Moment hierarchy for a compass-type model on the diamond lattice

Spins 1/2 with Pauli matrices σ = (X, Y, Z) sit on the infinite diamond lattice. Its 3D cell has two sites (A1, A2), and A2(0,0,−1) is A2 shifted by (0,0,−1) cells. Each cell's four bonds are equivalent, with K = 1: x-bonds A1–A2, A1–A2(0,0,−1); y-bonds A1–A2(1,0,0), A1–A2(0,1,0).
H = Σ K σᵞᵢσᵞⱼ counts each bond once. Here γ is the bond's own axis. Bound the ground-state energy per site, e.

Bounds are rounded outwards (lower ones down, upper ones up). Gaps and percentages come from the printed numbers.

Let k be the mean of ⟨σᵞσᵞ⟩ over the bonds. Then e = 2k. A symmetry that permutes the bonds' axes permutes X, Y and Z with them, by a rotation that includes time reversal if the permutation is odd. Squares give a first bound. Products are symmetrized, so that anticommuting strings cancel, and a string outside H is bounded by ±1.
Call A1 site 0 and A2, A2(0,0,−1), A2(1,0,0), A2(0,1,0) sites 1 to 4, with T₁ = X₀X₁+X₀X₂+Y₀Y₃+Y₀Y₄. For V = 2.8 + T₁,
  0 ≤ V² = 7.84 + 5.6 T₁ + T₁².
On average T₁ = 4k and T₁² ≤ 8, so 22.4 k ≥ −15.84.
Multiplying by 5/56 gives e ≥ −1.4143.

Any state bounds e from above. These repeat a unit along the given cell vectors, perhaps with commuting or disjoint gates on top, so that interval arithmetic can evaluate them on the infinite lattice.
optimized unit | repeated by | e ≤
two unentangled spins | (1,0,0) (0,1,0) (0,0,1) | −1 + 10⁻⁶
two spins with 4 commuting gates exp(−iθSᶻSᶻ), one a bond, in local axes | (1,0,0) (0,1,0) (0,0,1) | −1.1211
one 16-site cluster | (2,−1,1) (1,1,0) (0,2,2) | −1.0886
one 16-site cluster joined by four 4-site gates | (2,−1,0) (1,0,2) (0,2,0) | −1.1218

The matrix ⟨P†Q⟩ over any list of operators is positive semidefinite in every state. A ground state averaged over symmetries keeps its energy, so entries can be equated under translations and 16 point operations, and many vanish or coincide by spin symmetries and time reversal. Optimizing over the remaining entries, or moments, is a semidefinite program, whose dual certificate is verified in interval arithmetic. The list is centred on A1, with 1 included, and reach is the sum of an operator's sites' distances from the centre, in bonds. For example, with A1, A2, A2(1,0,0), A2(0,0,−1) as sites 0 to 3, the matrix's real part includes
P \ Q | X₀ | X₁ | X₃ | iZ₀Y₂
X₀ | 1 | k | k | k
X₁ | k | 1 | ⟨X₁X₃⟩ | 0
X₃ | k | ⟨X₁X₃⟩ | 1 | 0
iZ₀Y₂ | k | 0 | 0 | 1

rung | operators added (how many) | moments | e ≥ | relative gap to −1.1218 | seconds
1 | X, Y, Z to reach 1 (15); H's own bond strings to reach 1 (4) | 2 | −1.4143 | 26% | <0.1
2 | X, Y, Z to reach 6 (717); H's own bond strings to reach 9 (220) | 264 | −1.4143 | 26% | 0.6
3 | other Pauli strings on bonds to reach 11 (2944) | 299 | −1.2147 | 8.3% | 0.6
4 | products of spins two steps apart to reach 4 (702) | 514 | −1.1988 | 6.9% | 1
5 | three-spin products to reach 5 (810) | 623 | −1.1793 | 5.1% | 2
6 | products of spins two steps apart to reach 8 (4104); three-spin products to reach 10 (5832) | 1586 | −1.1743 | 4.7% | 14
Three-spin products live on connected triples.

Starting from rung 5's −1.1793, each group of operators is either dropped or extended by one shell, and the extensions' gains were used to choose rung 6:
operators | e ≥ if dropped | next reach (how many) | moments | e ≥ if extended
X, Y, Z | −1.1959 | not run | – | –
H's own bond strings | −1.1819 | 11 (368) | 882 | −1.1790
other Pauli strings on bonds | −1.1964 | not run | – | –
products of spins two steps apart | −1.1899 | 6 (1944) | 779 | −1.1772
three-spin products | −1.1988 | 6 (1782) | 797 | −1.1777
Dropping three-spin products costs most, 0.0195 or 34% of that rung's gap. Of the extensions that were run, that of products of spins two steps apart gains most, 0.0021 or 3.7% of that rung's gap.

Rung 6 raises the −1.4143 worked out above to −1.1743, with a separate certificate that isn't printed. So −1.1743 ≤ e ≤ −1.1218, which is 0.1218 to 0.1743 below the unentangled state's −1. Diagonalizing 16 sites with periods (2,−2,0) (1,1,0) (1,0,2) gives an uncertified −1.1655.